Is Seidl's plan optimal for three particles with a Lorentzian repulsion?

On a continuous line, the unit cells from x = 0 to 6 have constant densities ρ = A 0.1, B 0.2, C 0.3, D 0.55, E 0.9, F 0.95. Pairs at distance d repel with w = 9/(d² + 9). V is the least mean repulsion of any plan, a joint distribution of the 3 positions with density ρ.

Bounds on V are rounded outwards (lower ones down, upper ones up), and percentages come from the printed numbers. Numbers after “at least” are rounded down, and those after “within” up, as is the constant κ.

With ∫xρ = 12.3 and ∫x²ρ = 56.30, the mean d² of a pair is at most (56.30 − 151.29/3) = 5.87, which would need a fixed centre of mass. As w is falling and convex in d², V ≥ 1.815.

The running totals of ρ are 0.1, 0.3, 0.6, 1.15, 2.05, 3. Seidl's plan puts particles where they reach t, t + 1 and t + 2, for t uniform in (0, 1), moving linearly through
t | positions | repulsion, at the unrounded positions
0 | 0, 3.73, 4.94 | 1.521
0.05 | 0.5, 3.82, 5 | 1.623
0.1 | 1, 3.91, 5.05 | 1.743
0.15 | 1.25, 4, 5.11 | 1.801
0.3 | 2, 4.17, 5.26 | 1.997
0.6 | 3, 4.5, 5.58 | 2.261
1 | 3.73, 4.94, 6 | 2.384
Integrating over t gives V ≤ 2.102443. The plan would be optimal if w were convex in d, but w is concave below d ≈ 1.73. The tangent at d = 3 stays under w down to 0, and using it on that stretch makes w convex and gives V ≥ 1.999622. The two differ because neighbours come within 1.06.

A plan on cell centres becomes a continuous one, with the same distances, when all particles slide together across their cells. This one gives V ≤ 2.123:
probability | cells | d | repulsion, rounded
0.05 | AEE | 4, 4, 0 | 0.360 + 0.360 + 1.000 = 1.720
0.05 | AEF | 4, 5, 1 | 0.360 + 0.265 + 0.900 = 1.525
0.2 | BEF | 3, 4, 1 | 0.500 + 0.360 + 0.900 = 1.760
0.3 | CEF | 2, 3, 1 | 0.692 + 0.500 + 0.900 = 2.092
0.15 | DDF | 0, 2, 2 | 1.000 + 0.692 + 0.692 = 2.384
0.25 | DEF | 1, 2, 1 | 0.900 + 0.692 + 0.900 = 2.492

For a lower bound, take any plan and round each coordinate up or down at random, independently and without bias, to a mesh of spacing h. That adds a variance of h²/6 on average, so if w″ ≤ κ the repulsion rises by at most κh²/6 for each pair, or κh²/2 in all. Here w″ peaks at d² = 9, and κ = 0.0556 suffices. Whatever the plan, each cell's weight goes equally to its ends, giving node occupations m. So for any potential u on the nodes, the rounded plan costs at least the mesh bound, Σmu + min(repulsion − Σu), minimized over all their configurations. For h = 1, with an optimal u rounded:
x = 0, 1, 2, 3, 4, 5, 6: m = 0.05, 0.15, 0.25, 0.425, 0.725, 0.925, 0.475; u = 0, 0.235, 0.515, 0.9, 1.192, 1.152, 0.82
Rounded down, Σmu is 2.8658 and the minimum is −0.8197, with particles at 3, 4 and 6.

Finer meshes, with upper bounds from sliding plans across cells of side h (the best of which stands for V in gap/V), give
h | nodes | mesh bound | κh²/2, rounded up | V ≥ | V ≤ | gap/V | time
1 | 7 | 2.046 | 0.028 | 2.018 | 2.123 | 5.0% | 0.01 s
1/2 | 13 | 2.0726 | 0.0070 | 2.0656 | 2.0907 | 1.2% | 0.01 s
1/4 | 25 | 2.0799 | 0.0018 | 2.0781 | 2.0846 | 0.31% | 0.02 s
1/8 | 49 | 2.08166 | 0.00044 | 2.08122 | 2.08282 | 0.077% | 0.04 s
1/16 | 97 | 2.08205 | 0.00011 | 2.08194 | 2.08235 | 0.020% | 0.2 s
1/32 | 193 | 2.082160 | 0.000028 | 2.082132 | 2.082234 | 0.0049% | 1 s

In the finest mesh plan, particles can coincide, and the centre of mass has variance 0.14, against 0.29 in Seidl's. A particle's mean distance to its nearest neighbour, by its cell, is (uncertified)
cell | A | B | C | D | E | F
Seidl's plan | 3.32 | 2.55 | 1.83 | 1.31 | 1.09 | 1.09
mesh plan | 3.65 | 3.08 | 2.19 | 0.62 | 0.74 | 1.15

The best of these bounds are 2.082132 ≤ V ≤ 2.082234, so Seidl's plan is too high by at least 0.97%. Changing the range in w = s/(d² + s), and taking the better of the mesh h = 1/16 and the bounds from Seidl's plan:
s | V ≥ | V ≤ | Seidl's plan | which is
1 | 0.8115 | 0.8116 | 0.8116 | optimal, as the tangent at d = 1 leaves w unchanged at all its distances
4 | 1.6297 | 1.6305 | 1.6324 | too high by at least 0.11%
25 | 2.5243 | 2.5246 | 2.5523 | too high by at least 1.0%
81 | 2.8158 | 2.8160 | 2.8334 | too high by at least 0.61%